Supersymmetric fermions on a graph of six sites and eleven bonds

Spinless fermions may not occupy both ends of a bond, and the bonds are 1–2, 1–3, 2–3, 2–4, 2–5, 2–6, 3–4, 3–5, 3–6, 4–6, 5–6. Pᵢ projects on the states with all neighbours of i empty, and H = Σᵢ λᵢ²Pᵢ + Σ λᵢλⱼ(Pᵢc†ᵢcⱼPⱼ + h.c.), the second sum over bonds. Find the lowest eigenvalue E₀, and the particle numbers N at which it occurs, for
  (a) λ = (1, 1, 1, 3, 3, 1)
  (b) λ = (1, 1, 1, 2, 2, 3)
  (c) λ = (1, 2, 3, 1, 2, 3)
  (d) λ = (2, 2, 2, 1, 1, 1)

(a) Q = Σ λᵢcᵢPᵢ has Q² = 0 and QQ† + Q†Q = H. So H ≥ 0, and Q pairs every state of positive energy with one of the other parity. Counting configurations by N gives Witten's index 1 − 6 + 4 − 1 = −2, so E₀ = 0. With kets listing the occupied sites, created in ascending order, Q|i⟩ = λᵢ|∅⟩ and
  Q|14⟩ = −3|1⟩ + |4⟩; Q|15⟩ = −3|1⟩ + |5⟩; Q|16⟩ = −|1⟩ + |6⟩; Q|45⟩ = −3|4⟩ + 3|5⟩
  Q|145⟩ = 3|14⟩ − 3|15⟩ + |45⟩
On N = 1 to 3, Q has the ranks 1, 3, 1, whatever the λ, as rescaling each ket by the product of its λᵢ shows. A sector has as many zero-energy states as configurations, minus the ranks of Q into it and out of it. At N = 1 the number of zero-energy states is 6 − 1 − 3 = 2, such as −|2⟩ + |3⟩. On that state Q gives the coefficients −1 + 1 on |∅⟩, and Q† finds no free site. All these sums vanish. So E₀ = 0, and it occurs only at N = 1.

(b) Now
  Q|14⟩ = −2|1⟩ + |4⟩; Q|15⟩ = −2|1⟩ + |5⟩; Q|16⟩ = −3|1⟩ + |6⟩; Q|45⟩ = −2|4⟩ + 2|5⟩
  Q|145⟩ = 2|14⟩ − 2|15⟩ + |45⟩
On N = 1 to 3, Q has the ranks 1, 3, 1. At N = 1 the number of zero-energy states is 6 − 1 − 3 = 2, such as −|2⟩ + |3⟩. On that state Q gives the coefficients −1 + 1 on |∅⟩, and Q† finds no free site. All these sums vanish. So E₀ = 0, and it occurs only at N = 1.

(c) Now
  Q|14⟩ = −|1⟩ + |4⟩; Q|15⟩ = −2|1⟩ + |5⟩; Q|16⟩ = −3|1⟩ + |6⟩; Q|45⟩ = −2|4⟩ + |5⟩
  Q|145⟩ = 2|14⟩ − |15⟩ + |45⟩
On N = 1 to 3, Q has the ranks 1, 3, 1. At N = 1 the number of zero-energy states is 6 − 1 − 3 = 2, such as −3|2⟩ + 2|3⟩. On that state Q gives the coefficients −6 + 6 on |∅⟩, and Q† finds no free site. All these sums vanish. So E₀ = 0, and it occurs only at N = 1.

(d) Now
  Q|14⟩ = −|1⟩ + 2|4⟩; Q|15⟩ = −|1⟩ + 2|5⟩; Q|16⟩ = −|1⟩ + 2|6⟩; Q|45⟩ = −|4⟩ + |5⟩
  Q|145⟩ = |14⟩ − |15⟩ + 2|45⟩
On N = 1 to 3, Q has the ranks 1, 3, 1. At N = 1 the number of zero-energy states is 6 − 1 − 3 = 2, such as −|2⟩ + |3⟩. On that state Q gives the coefficients −2 + 2 on |∅⟩, and Q† finds no free site. All these sums vanish. So E₀ = 0, and it occurs only at N = 1.